Density-matrix bounds for bromoethylene (H₂CCHBr) as it twists about C1–C2, (6e, 6o)

The model geometry is planar Cs, with these bond lengths in Å: C1–C2 1.33; C2–Br 1.88; C1–H1 1.09; C1–H2 1.09; C2–H3 1.09. Angles: Br–C2–C1 123°, H1–C1–C2 122°, H2–C1–C2 120°, H3–C2–C1 124°. Dihedral: H1–C1–C2–Br 0°. From there the two halves turn rigidly about C1–C2, until the dihedral H1–C1–C2–Br is θ = 0°, 20°, 40°, 55°, 70°, 80° and 90°. At each point H is the Coulomb Hamiltonian of 6 electrons in the 6 natural orbitals of a singlet CASSCF/cc-pVDZ solution, with 22 inner orbitals kept full. This finite model is defined by its integrals in double precision, and its lower bounds say nothing about the continuum.

Orbitals at 0° (main atomic weights):
1: σ(C1–C2); C2 2s 34%, C1 2p 31%, C2 2p 14%
2: σ(C2–H3); C2 2p 51%, H3 1s 33%
3: π(C1–C2); C2 2p 50%, C1 2p 49%
4: π*(C1–C2); C1 2p 50%, C2 2p 47%
5: σ*(C2–H3); H3 1s 42%, C2 2s 35%
6: σ*(C1–C2); C2 2p 37%, C1 2p 21%, C1 2s 20%

E(θ) is H's lowest singlet eigenvalue, in millihartree (mEh) from −2649.841 hartree. The correlation energy will mean its depth below the restricted Hartree–Fock solution of H that is reached from Φ, the closed-shell determinant of these orbitals with most weight in that state. How do the lower bounds hold up along this path, and do MP2 or coupled cluster fall below them?

Energy bounds are rounded outwards (lower ones down, upper ones up), and MP2, CCSD and CCSD(T) energies towards E. The bounds' gaps, and the percentages that follow, come from the printed numbers.

⟨H⟩ is linear in the one- and two-electron density matrices (the moments), so its minimum under conditions that every state obeys is a lower bound, here certified in interval arithmetic. The minimizing moments are called the optimum. With annihilators a, occupations n = a†a and their total N, ⟨B†B⟩ ≥ 0 for any linear combination B of monomials aa (D), a†a† (Q) or a†a (G). For aaa (T1) or a†aa (T2), the three-electron terms cancel in ⟨B†B + BB†⟩ ≥ 0. The moments are spin-invariant, and obey the sum rules ⟨X(N − 6)⟩ = ⟨XS_z⟩ = 0 for X = 1 or a†a.

Full CI gives the trial state Ψ, which is numerically exact, so the gaps below are the lower bounds' own slack.
θ | natural occupations | weight of Φ | correlation energy | E ≤
0° | 1.98 1.98 1.93 0.07 0.02 0.02 | 0.95 | 76.4 | −76.561
20° | 1.98 1.98 1.92 0.08 0.02 0.02 | 0.94 | 77.0 | −68.653
40° | 1.98 1.98 1.91 0.09 0.02 0.02 | 0.94 | 79.0 | −45.272
55° | 1.98 1.98 1.89 0.11 0.02 0.02 | 0.93 | 81.8 | −18.331
70° | 1.98 1.98 1.82 0.18 0.02 0.02 | 0.89 | 87.4 | 15.027
80° | 1.98 1.98 1.65 0.35 0.02 0.01 | 0.81 | 96.8 | 37.951
90° | 1.99 1.98 1.00 1.00 0.02 0.01 | 0.49 | 136 | 50.124

Lower bounds, with each gap as a share of the correlation energy:
θ | DQ | DQG | DQG+T1 | DQG+T1+T2
0° | −273.7 (258%) | −82.05 (7.2%) | −77.537 (1.3%) | −76.702 (0.18%)
20° | −264.7 (255%) | −74.22 (7.2%) | −69.636 (1.3%) | −68.793 (0.18%)
40° | −237.4 (243%) | −51.13 (7.4%) | −46.277 (1.3%) | −45.410 (0.17%)
55° | −203.7 (227%) | −24.58 (7.6%) | −19.362 (1.3%) | −18.464 (0.16%)
70° | −158.3 (198%) | 8.14 (7.9%) | 13.952 (1.2%) | 14.906 (0.14%)
80° | −118.7 (162%) | 30.54 (7.7%) | 36.846 (1.1%) | 37.851 (0.10%)
90° | −88.9 (102%) | 42.90 (5.3%) | 49.209 (0.67%) | 50.081 (0.032%)
mean seconds | 0.04 | 0.08 | 0.2 | 1.1

Next is the DQG optimum, uncertified. An eigenvalue is the least value of a condition's mean square over B with coefficients of norm 1 (– if above −10⁻⁵).
θ | DQG gap | largest difference from Ψ's occupations | T1 eigenvalue | T2 eigenvalue | gap closed by T1
0° | 5.489 | 0.0070 | −0.0038 | −0.0058 | 82%
20° | 5.567 | 0.0073 | −0.0039 | −0.0059 | 82%
40° | 5.858 | 0.0083 | −0.0041 | −0.0061 | 83%
55° | 6.249 | 0.0098 | −0.0043 | −0.0064 | 84%
70° | 6.887 | 0.012 | −0.0045 | −0.0065 | 84%
80° | 7.411 | 0.0079 | −0.0048 | −0.0070 | 85%
90° | 7.224 | 0.0030 | −0.0054 | −0.0084 | 87%

At 0°, Ψ has the leading weights |222000⟩ 0.946, |220200⟩ 0.029, |121110⟩ 0.0041 (digits are occupations of that point's natural orbitals, in order). The DQG optimum violates T2, for example on orbitals 1 [σ(C1–C2)], 2 [σ(C2–H3)], 4 [π*(C1–C2)], 5 [σ*(C2–H3)] and 6 [σ*(C1–C2)]. Take B₁ = a†₄↓a₆↑a₁↑ and B₂ = a†₄↓a₅↑a₂↑ (braces are anticommutators).
rounded mean of | Ψ | DQG
{B₁†, B₁} = n₁↑(1−n₄↓)n₆↑ + (1−n₁↑)n₄↓(1−n₆↑) = n₄↓ − n₁↑n₄↓ + n₁↑n₆↑ − n₄↓n₆↑ | 0.0051 | 0.0066
{B₂†, B₂} = n₂↑(1−n₄↓)n₅↑ + (1−n₂↑)n₄↓(1−n₅↑) | 0.0040 | 0.0008
{B₁†, B₂} = [(1−n₄↓) + n₄↓]a†₁↑a†₆↑a₅↑a₂↑ = a†₁↑a†₆↑a₅↑a₂↑ | 0.0041 | 0.0043
In the last column the cross term's size exceeds the Cauchy–Schwarz limit √(0.0066×0.0008) = 0.0023. For B = B₁ − 2B₂, ⟨B†B + BB†⟩ = 0.0066 + 4×0.0008 − 4×0.0043 = −0.0074, against 0.0047 in Ψ. Alone, this 2×2 block gives E ≥ −81.88, closing 3.1% of the gap.

That optimum also violates T1, for example on orbitals 2 [σ(C2–H3)], 5 [σ*(C2–H3)] and 6 [σ*(C1–C2)]. Take B₁ = a₆↓a₆↑a₂↑ and B₂ = a₆↑a₅↓a₂↑.
rounded mean of | Ψ | DQG
{B₁†, B₁} = n₂↑n₆↑n₆↓ + (1−n₂↑)(1−n₆↑)(1−n₆↓) = 1 − n₂↑ − n₆↑ − n₆↓ + n₂↑n₆↑ + n₂↑n₆↓ + n₆↑n₆↓ | 0.0056 | 0.0046
{B₂†, B₂} = n₂↑n₅↓n₆↑ + (1−n₂↑)(1−n₅↓)(1−n₆↑) | 0.0017 | 0.0001
{B₁†, B₂} = −[n₂↑n₆↑ − (1−n₂↑)(1−n₆↑)]a†₆↓a₅↓ = (1 − n₂↑ − n₆↑)a†₆↓a₅↓ | 0.0028 | 0.0026
In the last column the cross term's size exceeds the Cauchy–Schwarz limit √(0.0046×0.0001) = 0.0007. For B = B₁ − 2B₂, ⟨B†B + BB†⟩ = 0.0046 + 4×0.0001 − 4×0.0026 = −0.0054, against 0.0012 in Ψ. Alone, this 2×2 block gives E ≥ −81.95, closing 1.8% of the gap.

At 80°, where the DQG gap is largest in mEh, Ψ has the leading weights |222000⟩ 0.808, |220200⟩ 0.167, |202020⟩ 0.0050. The DQG optimum violates T2, for example on orbitals 1 [σ(C1–C2)], 2 [σ(C2–H3)] and 6 [σ*(C1–C2)]. Take B₁ = a†₂↓a₆↑a₁↑ and B₂ = a†₂↓a₆↑a₂↑.
rounded mean of | Ψ | DQG
{B₁†, B₁} = n₁↑(1−n₂↓)n₆↑ + (1−n₁↑)n₂↓(1−n₆↑) = n₂↓ − n₁↑n₂↓ + n₁↑n₆↑ − n₂↓n₆↑ | 0.0037 | 0.0032
{B₂†, B₂} = n₂↑(1−n₂↓)n₆↑ + (1−n₂↑)n₂↓(1−n₆↑) | 0.0024 | 0.0009
{B₁†, B₂} = [(1−n₂↓)n₆↑ − n₂↓(1−n₆↑)]a†₁↑a₂↑ = −(n₂↓ − n₆↑)a†₁↑a₂↑ | −0.0017 | −0.0026
In the last column the cross term's size exceeds the Cauchy–Schwarz limit √(0.0032×0.0009) = 0.0017. For B = B₁ + B₂, ⟨B†B + BB†⟩ = 0.0032 + 0.0009 − 2×0.0026 = −0.0011, against 0.0027 in Ψ. Alone, this 2×2 block gives E ≥ 30.58, closing 0.5% of the gap.

That optimum also violates T1, for example on orbitals 2 [σ(C2–H3)], 3 [mixed] and 4 [π*(C1–C2, C2–Br)]. Take B₁ = a₄↑a₂↓a₂↑ and B₂ = a₄↑a₃↓a₃↑.
rounded mean of | Ψ | DQG
{B₁†, B₁} = n₂↑n₂↓n₄↑ + (1−n₂↑)(1−n₂↓)(1−n₄↑) = 1 − n₂↑ − n₂↓ − n₄↑ + n₂↑n₂↓ + n₂↑n₄↑ + n₂↓n₄↑ | 0.1781 | 0.1813
{B₂†, B₂} = n₃↑n₃↓n₄↑ + (1−n₃↑)(1−n₃↓)(1−n₄↑) | 0.0007 | 0.0000
{B₁†, B₂} = [n₄↑ + (1−n₄↑)]a†₂↑a†₂↓a₃↓a₃↑ = a†₂↑a†₂↓a₃↓a₃↑ | 0.0056 | 0.0113
In the last column B₂ has a mean square of about zero, which by Cauchy–Schwarz leaves no room for such a cross term. For B = B₁ − 10B₂, ⟨B†B + BB†⟩ = 0.1813 + 100×0.0000 − 20×0.0113 = −0.0447, against 0.1361 in Ψ. Alone, this 2×2 block gives E ≥ 30.57, closing 0.4% of the gap.

At 90°, Ψ has the leading weights |222000⟩ 0.490, |220200⟩ 0.487, |121101⟩ 0.0044. The DQG optimum violates T2, for example on orbitals 2 [σ(C2–H3)], 3, 4 [nonbonding] and 5 [σ*(C2–H3)]. Take B₁ = a†₄↓a₃↑a₂↑ and B₂ = a†₂↓a₅↑a₂↑.
rounded mean of | Ψ | DQG
{B₁†, B₁} = n₂↑n₃↑(1−n₄↓) + (1−n₂↑)(1−n₃↑)n₄↓ = n₄↓ + n₂↑n₃↑ − n₂↑n₄↓ − n₃↑n₄↓ | 0.4978 | 0.4997
{B₂†, B₂} = n₂↑(1−n₂↓)n₅↑ + (1−n₂↑)n₂↓(1−n₅↑) | 0.0032 | 0.0010
{B₁†, B₂} = −[n₂↑ + (1−n₂↑)]a†₂↓a†₃↑a₅↑a₄↓ = −a†₂↓a†₃↑a₅↑a₄↓ | 0.0282 | 0.0353
In the last column the cross term's size exceeds the Cauchy–Schwarz limit √(0.4997×0.0010) = 0.0224. For B = B₁ − 10B₂, ⟨B†B + BB†⟩ = 0.4997 + 100×0.0010 − 20×0.0353 = −0.1063, against 0.2538 in Ψ. Alone, this 2×2 block, the better of two tried, gives E ≥ 43.08, closing 2.5% of the gap.

MP2, CCSD (iterated from the CISD amplitudes) and CCSD(T) are floating-point values for the same H, on the restricted Hartree–Fock solution that Φ relaxes to. A value below a lower bound is marked with the first rung that shows it. Unmarked values lie above E.
θ | HOMO–LUMO gap (hartree) | MP2 | CCSD | CCSD(T)
0° | 0.67 | −58.2 | −76.25 | −76.35
20° | 0.65 | −49.8 | −68.33 | −68.44
40° | 0.61 | −24.9 | −44.94 | −45.05
55° | 0.56 | 4.7 | −17.97 | −18.09
70° | 0.48 | 44.2 | 15.42 | 15.28
80° | 0.40 | 79.5 | 38.35 | 38.108
90° | 0.31 | 132.5 | 49.949 < DQG+T1+T2 | 48.49 < DQG+T1
CCSD is below this H's exact energy at 90°, by at least 50.081 − 49.949 = 0.132 mEh (0.097% of the correlation energy). CCSD(T) is below this H's exact energy at 90°, by at least 50.081 − 48.49 = 1.591 mEh (1.2% of the correlation energy).

One point's lower bound and another's upper bound enclose E(90°) − E(0°), which the trial energies put at 126.685.
conditions | at least | at most | width over that
DQG | 42.90 − (−76.561) = 119.461 | 50.124 − (−82.05) = 132.174 | 10%
DQG+T1 | 49.209 − (−76.561) = 125.77 | 50.124 − (−77.537) = 127.661 | 1.5%
DQG+T1+T2 | 50.081 − (−76.561) = 126.642 | 50.124 − (−76.702) = 126.826 | 0.15%
DQG proves that 0° is the lowest of these points in this orbital space, whereas DQ cannot rule out 20°, 40°, 55°, 70°, 80° or 90°.